# Anderson's bound from overlapping clusters, with boundary terms: 6 electrons in 5 orbitals of formaldonitrone

Formaldonitrone (CH₃NO, SMILES C=[NH+][O-]). Bond lengths in Å: C–N 1.29; N–O 1.24; N–H6 1.04. We keep 6 electrons in 5 atom-centred combinations of RHF/def2-SVP orbitals, and freeze the other 18. They are 1 = sp(N→H6), 2 = s(H6), 3 = p(C), 4 = p(N), 5 = p(O). Only the Coulomb integrals (pp|qq) and the larger exchange integrals (pq|pq) are kept, and the mean field of the others is included in h. Off-diagonal elements of h that are smaller than 30 millihartree are dropped.

H = Σ h_pq E_pq + ½ Σ (pq|rs) (E_pq E_rs − δ_qr E_ps), where E_pq = a†_p↑ a_q↑ + a†_p↓ a_q↓. It is defined by these rounded integrals, in units of 10 millihartree, with h_pq = h_qp and (pq|rs) = (qp|rs) = (rs|pq). Any others are zero.
h11 = −320, h22 = −216, h33 = −187, h44 = −295, h55 = −236, h12 = −41, h34 = −15, h45 = −15
(11|11) = 97, (11|22) = 53, (11|33) = 33, (11|44) = 73, (11|55) = 36, (22|22) = 77, (22|33) = 24, (22|44) = 41, (22|55) = 26, (33|33) = 59, (33|44) = 35, (33|55) = 22, (44|44) = 75, (44|55) = 37, (55|55) = 79
(14|14) = 7

Proved bounds are rounded outwards, and the gaps between them come from the printed numbers. Means, estimates and other approximate numbers below are rounded one at a time, so a list of them can miss its exact total in the last digit, and one that shows as zero may just be small. The bounds and gains that are used to compare choices come from unrounded coefficients, so a proof with rounded ones can differ from them. Choices that are combined are tuned again together, so their gains do not simply add.

The aim is to bound the lowest energy E of 6 electrons from below. If H is a sum of terms H_c on small clusters, and each has the lowest level e_c, then every H_c − e_c is a sum of squares, and E ≥ Σ e_c. Let z1 = E_11 − 1 be the excess of electrons in orbital 1, S1 its spin, T12 = E_12 + E_21 a hop and P12 = (E_12² + E_21²)/2 a pair hop, and so on.

## A trial state

For an upper bound use a Gutzwiller state ψ. Start from the determinant with these molecular orbitals, given as unnormalized combinations of orbitals 1 to 5:
two electrons in each of (25, 18, 0, 0, 0), (0, 0, 50, 34, 5) and (0, 0, −12, 7, 50)
Expand it in occupations of the original orbitals, and multiply each term by g_p for every doubly occupied p, with g = (0.8, 0.85, 0.4, 0.95, 0.4).
Summing exactly over its determinants gives ⟨z⟩ ≈ (0.24, −0.24, 0.10, 0.24, 0.66) and E ≤ −1013.61.

## Making H short-ranged

Choose a few clusters so that every hop and exchange integral lies in one, preferring those whose couplings are strong and share an orbital: A = {1, 2, 4}, B = {1, 3, 4}, C = {1, 4, 5} and D = {3, 4, 5}. We allow at most four clusters of three orbitals, and stop sooner if an extra one would add little in that respect.
In terms of the z, H has the constant −877.5, the linear terms −80 z1 − 33.5 z2 − 43.5 z3 − 75 z4 − 75.5 z5, and the repulsion ½ Σ J_pq z_p z_q, with J_pq = (pp|qq) − ½ (pq|pq) for p ≠ q and J_pp = (pp|pp). An exchange integral also contributes (pq|pq)(P_pq − 2 S_p·S_q). The repulsion reaches beyond the clusters, so split it into a part that fits inside them and a long-ranged part W(z) that is a sum of squares when the charges add up to zero. The more is kept inside, the less is lost with W. Tuned numerically for clusters that share each term equally, and rounded, the part inside is
19.2 z1² + 24.6 z2² + 19.4 z3² + 1.8 z4² + 27.4 z5² + 9.8 z1 z2 − 6.4 z1 z3 + 4.5 z1 z4 − 5.4 z1 z5 − 8.6 z2 z4 − 10.8 z3 z4 − 0.2 z3 z5 − 10.8 z4 z5
Exact elimination shows that the rest, W, is nonnegative for charges that add up to zero. So W(z − m) ≥ 0 for m = (0.2, −0.2, 0.1, 0.2, 0.7), which is near ⟨z⟩ and has the same sum as z. Dropping that square leaves W(z) − W(z − m), which has at most a constant and terms that are linear in z. Since Σ z = 1, we can also take a tuned chemical potential μ = −12.7 from every linear term and put it in the constant, which matters because the number of electrons in a cluster is not fixed. Then
H ≥ −909.9 − 18.3 z1 + 12.8 z2 − z3 − 6.9 z4 − 31 z5 + 19.2 z1² + 24.6 z2² + 19.4 z3² + 1.8 z4² + 27.4 z5² + 9.8 z1 z2 − 6.4 z1 z3 + 4.5 z1 z4 − 5.4 z1 z5 − 8.6 z2 z4 − 10.8 z3 z4 − 0.2 z3 z5 − 10.8 z4 z5 − 41 T12 − 14 S1·S4 + 7 P14 − 15 T34 − 15 T45

## Equal shares

Divide each term about equally among the clusters that contain it:
HA = −6.1 z1 + 12.8 z2 − 1.7 z4 + 6.4 z1² + 24.6 z2² + 0.5 z4² + 9.8 z1 z2 − 41 T12 + 1.5 z1 z4 − 4.7 S1·S4 + 2.3 P14 − 8.6 z2 z4
HB = −6.1 z1 − 0.5 z3 − 1.7 z4 + 6.4 z1² + 9.7 z3² + 0.5 z4² − 6.4 z1 z3 + 1.5 z1 z4 − 4.7 S1·S4 + 2.3 P14 − 5.4 z3 z4 − 7.5 T34
HC = −6.1 z1 − 1.7 z4 − 15.5 z5 + 6.4 z1² + 0.5 z4² + 13.7 z5² + 1.5 z1 z4 − 4.6 S1·S4 + 2.4 P14 − 5.4 z1 z5 − 5.4 z4 z5 − 7.5 T45
HD = −0.5 z3 − 1.8 z4 − 15.5 z5 + 9.7 z3² + 0.3 z4² + 13.7 z5² − 5.4 z3 z4 − 7.5 T34 − 0.2 z3 z5 − 5.4 z4 z5 − 7.5 T45

| cluster | lowest level, rounded down, with its three best numbers of electrons |
| --- | --- |
| A | −73.79 with 2 (singlet); −73.78 with 3 (doublet); −73.66 with 4 (singlet) |
| B | −9.39 with 3 (doublet); −9.35 with 4 (singlet); −5.76 with 5 (doublet) |
| C | −12.08 with 4 (singlet); −11.54 with 5 (doublet); −12 with 6 (singlet) |
| D | −14.07 with 3 (doublet); −16.34 with 4 (singlet); −12.3 with 5 (doublet) |

So E ≥ −909.9 − 73.79 − 9.39 − 12.08 − 16.34 = −1021.5.

## Where the clusters disagree

The bound can be low because we dropped a square, or because the separate ground states of the clusters fail to fit together into one state of all the electrons. To fit, they must at least agree about the orbitals that they share. We compare seven types of operator on those orbitals: charges, squared charges, products of charges, hops, spin couplings, pair hops and hops times charges, by which we mean (z_p + z_q) T_pq. Here are the means in those ground states, for up to three operators of each type, on which they differ most.

| operator | in each cluster | in ψ |
| --- | --- | --- |
| z1 | 0.26 in A, 0.00 in B, 0.99 in C | 0.24 |
| z4 | −1.00 in A, 0.02 in B, −0.44 in C, 0.27 in D | 0.24 |
| z5 | 0.46 in C, 0.66 in D | 0.66 |
| z1² | 0.48 in A, 0.00 in B, 1.00 in C | 0.45 |
| z4² | 1.00 in A, 0.26 in B, 0.50 in C, 0.43 in D | 0.42 |
| z5² | 0.50 in C, 0.67 in D | 0.66 |
| z1 z4 | −0.27 in A, 0.00 in B, −0.46 in C | 0.06 |
| S1·S4 | 0.00 in A, 0.10 in B, 0.00 in C | 0.00 |
| P14 | −0.02 in A, 0.00 in B, −0.11 in C | 0.00 |
| z3 z4 | −0.26 in B, −0.18 in D | −0.18 |
| T34 | 1.73 in B, 1.47 in D | 1.49 |
| S3·S4 | −0.53 in B, −0.36 in D | −0.36 |
| P34 | 0.26 in B, 0.18 in D | 0.18 |
| (z3 + z4) T34 | 0.00 in B, 0.29 in D | 0.31 |
| z4 z5 | −0.48 in C, 0.01 in D | 0.00 |
| T45 | 1.66 in C, 0.97 in D | 1.00 |
| S4·S5 | −0.38 in C, −0.06 in D | −0.07 |
| P45 | 0.20 in C, 0.03 in D | 0.04 |
| (z4 + z5) T45 | 0.00 in C, 0.69 in D | 0.67 |

Adding x times an operator to one cluster and taking it from another leaves the sum unchanged. To first order it raises the bound by x times the difference of the means, so it should be added where its mean is larger. But that holds only until another level of a cluster becomes its lowest, which can be almost at once, as tuning μ tends to leave two levels nearly tied. So the means are only a guide. Even operators that aren't in H can be moved.

Here is the bound when some types of operator may be moved in the best way, with μ and the split of the repulsion tuned again each time (computed, not proved). With exactly equal shares it is about −1021.38, and all the types together would give about −1014.20. To find which of them matter, add them one at a time, best first. Stop at four, or once all the rest would gain less than 1 millihartree or 8% of the remaining gap to the upper bound. Besides rounding, two things can make a proof fall short of these bounds: its tuning favours small coefficients, and leaves W a safety margin.

Alone: charges, −1015.23; squared charges, −1018.67; products of charges, −1019.01; hops, −1019.09; spin couplings, −1018.88; pair hops, −1020.52; hops times charges, −1019.58. Take the charges.

Adding next: squared charges, −1015.13; products of charges, −1015.00; hops, −1015.21; spin couplings, −1014.82; pair hops, −1014.96; hops times charges, −1015.20. Take the spin couplings.

Adding next: squared charges, −1014.66; products of charges, −1014.54; hops, −1014.76; pair hops, −1014.34; hops times charges, −1014.69. Take the pair hops.

Adding next: squared charges, −1014.25; products of charges, −1014.31; hops, −1014.30; hops times charges, −1014.29. Take the squared charges.

## A second bound

Tuned again for that choice, and rounded, the part inside is
9.1 z1² + 11.3 z2² + 22.4 z3² − 0.1 z4² + 30.6 z5² − 13.5 z1 z2 − 3.2 z1 z3 + 2.6 z1 z4 − 2.2 z1 z5 − 13.7 z2 z4 − 9.6 z3 z4 + 6.1 z3 z5 − 9.3 z4 z5
Exact elimination shows that the new W is also nonnegative for charges that add up to zero. With the same m, and μ = −7.5,
H ≥ −901.867 − 26.3 z1 + 7.96 z2 − 12.09 z3 − 13.15 z4 − 42.25 z5 + 9.1 z1² + 11.3 z2² + 22.4 z3² − 0.1 z4² + 30.6 z5² − 13.5 z1 z2 − 3.2 z1 z3 + 2.6 z1 z4 − 2.2 z1 z5 − 13.7 z2 z4 − 9.6 z3 z4 + 6.1 z3 z5 − 9.3 z4 z5 − 41 T12 − 14 S1·S4 + 7 P14 − 15 T34 − 15 T45

Letting the charges, spin couplings, pair hops and squared charges move, and rounding, gives
HA = −27.5 z1 + 7.96 z2 − 4.1 z4 + 8.8 z1² + 11.3 z2² + 0.7 z4² − 13.5 z1 z2 − 41 T12 + 0.9 z1 z4 − 12.8 S1·S4 + 5.7 P14 − 13.7 z2 z4
HB = −6 z3 − 6.7 z4 + 0.2 z1² + 10.9 z3² + 1.4 z4² − 3.2 z1 z3 + 0.9 z1 z4 − 1.2 S1·S4 + 1.3 P14 − 4.8 z3 z4 − 7.5 T34 + 0.2 S3·S4 − 2.1 P34
HC = 1.2 z1 − 1.5 z4 − 21.1 z5 + 0.1 z1² + z4² + 14.9 z5² + 0.8 z1 z4 − 2.2 z1 z5 − 4.7 z4 z5 − 7.5 T45
HD = −6.09 z3 − 0.85 z4 − 21.15 z5 + 11.5 z3² − 3.2 z4² + 15.7 z5² − 4.8 z3 z4 − 7.5 T34 − 0.2 S3·S4 + 2.1 P34 + 6.1 z3 z5 − 4.6 z4 z5 − 7.5 T45

| cluster | lowest level, rounded down, with its three best numbers of electrons |
| --- | --- |
| A | −72.08 with 2 (singlet); −72.09 with 3 (doublet); −72.09 with 4 (singlet) |
| B | −9.42 with 2 (singlet); −9.41 with 3 (doublet); −9.34 with 4 (triplet) |
| C | −11.38 with 4 (singlet); −11.43 with 5 (doublet); −11.5 with 6 (singlet) |
| D | −16.69 with 3 (doublet); −19.7 with 4 (singlet); −17.07 with 5 (doublet) |

So E ≥ −901.867 − 72.09 − 9.42 − 11.5 − 19.7 = −1014.577.

The lower bound is at most 0.97 below the upper bound. Evaluating each nonnegative part in ψ shows where that slack lies.

| part | slack |
| --- | --- |
| the dropped square W(z − m) | 0.10 |
| cluster A, above its lowest level | 0.47 |
| cluster B, above its lowest level | 0.20 |
| cluster C, above its lowest level | 0.18 |
| cluster D, above its lowest level | 0.01 |
| rounding of the total and of the rows above | 0.01 |

## Result

So, rounding outwards, −1014.58 ≤ E ≤ −1013.61 is proved for this Hamiltonian. The window is 0.97 wide (about 9.7 millihartree). Diagonalizing in floating point gives E ≈ −1014.11, which isn't part of the proof.

# The same method for one Ge–Ge σ bond and two Ge–H σ bonds of digermane with its Ge2–H8 bond stretched to 3.65 Å

Digermane (Ge₂H₆, SMILES [GeH3][GeH3], with its heavy atoms numbered from the left), with its Ge2–H8 bond stretched from 1.50 to 3.65 Å. Bond lengths in Å: Ge1–Ge2 2.36; Ge2–H6 1.50. We keep 6 electrons in 6 atom-centred combinations of RHF/def2-SVP orbitals, and freeze the other 64. They are 1 = sp(Ge1→Ge2), 2 = sp(Ge2→Ge1), 3 = sp(Ge2→H6), 4 = s(H6), 5 = p(Ge2→H8), 6 = s(H8). Only the Coulomb integrals (pp|qq) and the larger exchange integrals (pq|pq) are kept, and the mean field of the others is included in h. Off-diagonal elements of h that are smaller than 30 millihartree are dropped.

H = Σ h_pq E_pq + ½ Σ (pq|rs) (E_pq E_rs − δ_qr E_ps), where E_pq = a†_p↑ a_q↑ + a†_p↓ a_q↓. It is defined by these rounded integrals, in units of 10 millihartree, with h_pq = h_qp and (pq|rs) = (qp|rs) = (rs|pq). Any others are zero.
h11 = −143, h22 = −180, h33 = −172, h44 = −174, h55 = −160, h66 = −120, h12 = −24, h14 = −3, h23 = −8, h24 = −4, h25 = −5, h34 = −29, h35 = −4, h56 = −4
(11|11) = 45, (11|22) = 32, (11|33) = 23, (11|44) = 18, (11|55) = 22, (11|66) = 12, (22|22) = 48, (22|33) = 36, (22|44) = 27, (22|55) = 34, (22|66) = 14, (33|33) = 46, (33|44) = 39, (33|55) = 34, (33|66) = 15, (44|44) = 78, (44|55) = 26, (44|66) = 13, (55|55) = 37, (55|66) = 18, (66|66) = 56
(23|23) = 4, (25|25) = 4, (35|35) = 4

The aim is to bound the lowest energy E of 6 electrons from below.

## A trial state

For an upper bound use a Gutzwiller state ψ. Start from the determinant with these molecular orbitals, given as unnormalized combinations of orbitals 1 to 6:
two electrons in each of (50, 46, 1, 0, 5, 0), (−4, 2, 38, 50, 3, −1) and (−1, 0, 1, 0, 10, 50)
Expand it in occupations of the original orbitals, and multiply each term by g_p for every doubly occupied p, with g = (0.75, 1, 1, 0.65, 1, 0.1).
Summing exactly over its determinants gives ⟨z⟩ ≈ (−0.04, 0.05, −0.05, 0.05, −0.09, 0.09) and E ≤ −684.81.

## Making H short-ranged

Choose a few clusters so that every hop and exchange integral lies in one, preferring those whose couplings are strong and share an orbital: A = {1, 2, 3, 4}, B = {1, 2, 5, 6} and C = {2, 3, 4, 5}. We allow at most three clusters of four orbitals, and stop sooner if an extra one would add little in that respect.
In terms of the z, H has the constant −592, the linear terms −13.5 z1 − 17 z2 − 6 z3 − 12 z4 − 11.5 z5 − 20 z6, and the repulsion ½ Σ J_pq z_p z_q, with J_pq = (pp|qq) − ½ (pq|pq) for p ≠ q and J_pp = (pp|pp). An exchange integral also contributes (pq|pq)(P_pq − 2 S_p·S_q). The repulsion reaches beyond the clusters, so split it into a part that fits inside them and a long-ranged part W(z) that is a sum of squares when the charges add up to zero. Tuned numerically for clusters that share each term equally, and rounded, the part inside is
10.1 z1² + 0.6 z2² + 8.9 z3² + 26.9 z4² + 6.1 z5² + 27 z6² − 3.5 z1 z2 − 3.4 z1 z3 − 6.4 z1 z4 − 2.7 z1 z5 − 1.2 z1 z6 − 3.4 z2 z3 − 8.4 z2 z4 − 3.7 z2 z5 − 10.2 z2 z6 + 12.8 z3 z4 + 5.5 z3 z5 + 1.5 z4 z5 + 4.7 z5 z6
Exact elimination shows that the rest, W, is nonnegative for charges that add up to zero. So W(z − m) ≥ 0 for m = (0, 0.1, −0.1, 0, −0.1, 0.1), which is near ⟨z⟩ and has the same sum as z. Dropping that square leaves W(z) − W(z − m), which has at most a constant and terms that are linear in z. Since Σ z = 0, we can also take a tuned chemical potential μ = −14.5 from every linear term and put it in the constant, which matters because the number of electrons in a cluster is not fixed. Then
H ≥ −592.002 + 0.76 z1 − 2.71 z2 + 8.27 z3 + 2.27 z4 + 2.77 z5 − 5.71 z6 + 10.1 z1² + 0.6 z2² + 8.9 z3² + 26.9 z4² + 6.1 z5² + 27 z6² − 3.5 z1 z2 − 3.4 z1 z3 − 6.4 z1 z4 − 2.7 z1 z5 − 1.2 z1 z6 − 3.4 z2 z3 − 8.4 z2 z4 − 3.7 z2 z5 − 10.2 z2 z6 + 12.8 z3 z4 + 5.5 z3 z5 + 1.5 z4 z5 + 4.7 z5 z6 − 24 T12 − 3 T14 − 8 T23 − 8 S2·S3 + 4 P23 − 4 T24 − 5 T25 − 8 S2·S5 + 4 P25 − 29 T34 − 4 T35 − 8 S3·S5 + 4 P35 − 4 T56

## Equal shares

Divide each term about equally among the clusters that contain it:
HA = 0.4 z1 − 0.9 z2 + 4.1 z3 + 1.1 z4 + 5 z1² + 0.2 z2² + 4.5 z3² + 13.4 z4² − 1.8 z1 z2 − 12 T12 − 3.4 z1 z3 − 6.4 z1 z4 − 3 T14 − 1.7 z2 z3 − 4 T23 − 4 S2·S3 + 2 P23 − 4.2 z2 z4 − 2 T24 + 6.4 z3 z4 − 14.5 T34
HB = 0.36 z1 − 0.9 z2 + 1.4 z5 − 5.71 z6 + 5.1 z1² + 0.2 z2² + 3 z5² + 27 z6² − 1.7 z1 z2 − 12 T12 − 2.7 z1 z5 − 1.2 z1 z6 − 1.9 z2 z5 − 2.5 T25 − 4 S2·S5 + 2 P25 − 10.2 z2 z6 + 4.7 z5 z6 − 4 T56
HC = −0.91 z2 + 4.17 z3 + 1.17 z4 + 1.37 z5 + 0.2 z2² + 4.4 z3² + 13.5 z4² + 3.1 z5² − 1.7 z2 z3 − 4 T23 − 4 S2·S3 + 2 P23 − 4.2 z2 z4 − 2 T24 − 1.8 z2 z5 − 2.5 T25 − 4 S2·S5 + 2 P25 + 6.4 z3 z4 − 14.5 T34 + 5.5 z3 z5 − 4 T35 − 8 S3·S5 + 4 P35 + 1.5 z4 z5

| cluster | lowest level, rounded down, with its three best numbers of electrons |
| --- | --- |
| A | −36.46 with 3 (doublet); −44.87 with 4 (singlet); −34.86 with 5 (doublet) |
| B | −20.3 with 3 (doublet); −23.69 with 4 (singlet); −18.06 with 5 (doublet) |
| C | −26.97 with 3 (doublet); −26.97 with 4 (triplet); −27 with 5 (doublet) |

So E ≥ −592.002 − 44.87 − 23.69 − 27 = −687.562.

## Where the clusters disagree

The bound can be low because we dropped a square, or because the separate ground states of the clusters fail to fit together into one state of all the electrons. Here are the means in those ground states, for up to three operators of each type, on which they differ most.

| operator | in each cluster | in ψ |
| --- | --- | --- |
| z2 | 0.03 in A, 0.05 in B, 0.82 in C | 0.05 |
| z4 | 0.06 in A, 0.16 in C | 0.05 |
| z5 | −0.05 in B, 0.14 in C | −0.09 |
| z2² | 0.43 in A, 0.43 in B, 0.82 in C | 0.43 |
| z5² | 0.11 in B, 0.17 in C | 0.14 |
| z2 z3 | 0.00 in A, −0.11 in C | −0.01 |
| T23 | 0.07 in A, 0.24 in C | 0.15 |
| (z2 + z3) T23 | 0.00 in A, 0.14 in C | 0.00 |
| z2 z4 | 0.00 in A, 0.13 in C | 0.00 |
| T24 | 0.11 in A, −0.19 in C | 0.11 |
| (z2 + z4) T24 | 0.03 in A, −0.08 in C | 0.02 |
| T25 | 0.23 in B, 0.72 in C | 0.20 |
| (z2 + z5) T25 | 0.00 in B, 0.71 in C | 0.01 |
| S3·S4 | −0.44 in A, −0.42 in C | −0.44 |
| P34 | 0.40 in A, 0.37 in C | 0.39 |

Here is the bound when some types of operator may be moved in the best way, with μ and the split of the repulsion tuned again each time (computed, not proved). With exactly equal shares it is about −687.34, and all the types together would give about −685.68.

Alone: charges, −687.24; squared charges, −687.27; products of charges, −687.22; hops, −686.86; spin couplings, −687.11; pair hops, −687.29; hops times charges, −687.26. Take the hops.

Adding next: charges, −686.77; squared charges, −686.62; products of charges, −686.57; spin couplings, −686.22; pair hops, −686.67; hops times charges, −686.84. Take the spin couplings.

Adding next: charges, −686.04; squared charges, −686.11; products of charges, −685.98; pair hops, −686.20; hops times charges, −686.19. Take the products of charges.

Adding next: charges, −685.82; squared charges, −685.92; pair hops, −685.91; hops times charges, −685.94. Take the charges.

## A second bound

Tuned again for that choice, and rounded, the part inside is
7.7 z1² + 0.1 z2² + 9.7 z3² + 27.7 z4² + 2.2 z5² + 26.2 z6² − 6.6 z1 z2 − 5 z1 z3 − 8 z1 z4 − 9 z1 z5 − 4.5 z1 z6 − 3.1 z2 z3 − 8.1 z2 z4 − 8.1 z2 z5 − 11.6 z2 z6 + 14.5 z3 z4 + 2.5 z3 z5 − 1.5 z4 z5
Exact elimination shows that the new W is also nonnegative for charges that add up to zero. With the same m, and μ = −10.3,
H ≥ −592.002 − 3.59 z1 − 7.08 z2 + 3.9 z3 − 2.09 z4 − 1.6 z5 − 10.08 z6 + 7.7 z1² + 0.1 z2² + 9.7 z3² + 27.7 z4² + 2.2 z5² + 26.2 z6² − 6.6 z1 z2 − 5 z1 z3 − 8 z1 z4 − 9 z1 z5 − 4.5 z1 z6 − 3.1 z2 z3 − 8.1 z2 z4 − 8.1 z2 z5 − 11.6 z2 z6 + 14.5 z3 z4 + 2.5 z3 z5 − 1.5 z4 z5 − 24 T12 − 3 T14 − 8 T23 − 8 S2·S3 + 4 P23 − 4 T24 − 5 T25 − 8 S2·S5 + 4 P25 − 29 T34 − 4 T35 − 8 S3·S5 + 4 P35 − 4 T56

Letting the hops, spin couplings, products of charges and charges move, and rounding, gives
HA = 1.4 z1 + 0.5 z3 − 1.4 z4 + 3.9 z1² + 4.8 z3² + 13.8 z4² − 3.3 z1 z2 − 7.8 T12 − 3.7 S1·S2 − 5 z1 z3 − 8 z1 z4 − 3 T14 − 2.2 z2 z3 − 4.5 T23 − 3.1 S2·S3 + 2 P23 − 6.3 z2 z4 − 1.4 T24 + 2.7 z3 z4 − 8.8 T34 − 12.5 S3·S4
HB = −4.99 z1 − 6.6 z2 − 2.1 z5 − 10.08 z6 + 3.8 z1² + 1.1 z5² + 26.2 z6² − 3.3 z1 z2 − 16.2 T12 + 3.7 S1·S2 − 9 z1 z5 − 4.5 z1 z6 − 7.3 z2 z5 − 4.4 T25 − 8.2 S2·S5 + 2 P25 − 11.6 z2 z6 − 4 T56
HC = −0.48 z2 + 3.4 z3 − 0.69 z4 + 0.5 z5 + 0.1 z2² + 4.9 z3² + 13.9 z4² + 1.1 z5² − 0.9 z2 z3 − 3.5 T23 − 4.9 S2·S3 + 2 P23 − 1.8 z2 z4 − 2.6 T24 − 0.8 z2 z5 − 0.6 T25 + 0.2 S2·S5 + 2 P25 + 11.8 z3 z4 − 20.2 T34 + 12.5 S3·S4 + 2.5 z3 z5 − 4 T35 − 8 S3·S5 + 4 P35 − 1.5 z4 z5

| cluster | lowest level, rounded down, with its three best numbers of electrons |
| --- | --- |
| A | −16.42 with 2 (singlet); −16.43 with 3 (doublet); −16.43 with 4 (singlet) |
| B | −33.79 with 4 (singlet); −33.8 with 5 (doublet); −30.75 with 6 (triplet) |
| C | −43.72 with 3 (doublet); −43.81 with 4 (singlet); −43.72 with 5 (doublet) |

So E ≥ −592.002 − 16.43 − 33.8 − 43.81 = −686.042.

The lower bound is at most 1.24 below the upper bound.

| part | slack |
| --- | --- |
| the dropped square W(z − m) | 0.10 |
| cluster A, above its lowest level | 0.20 |
| cluster B, above its lowest level | 0.53 |
| cluster C, above its lowest level | 0.41 |

## Result

So, rounding outwards, −686.05 ≤ E ≤ −684.81 is proved for this Hamiltonian. The window is 1.24 wide (about 12 millihartree). Diagonalizing in floating point gives E ≈ −685.39, which isn't part of the proof.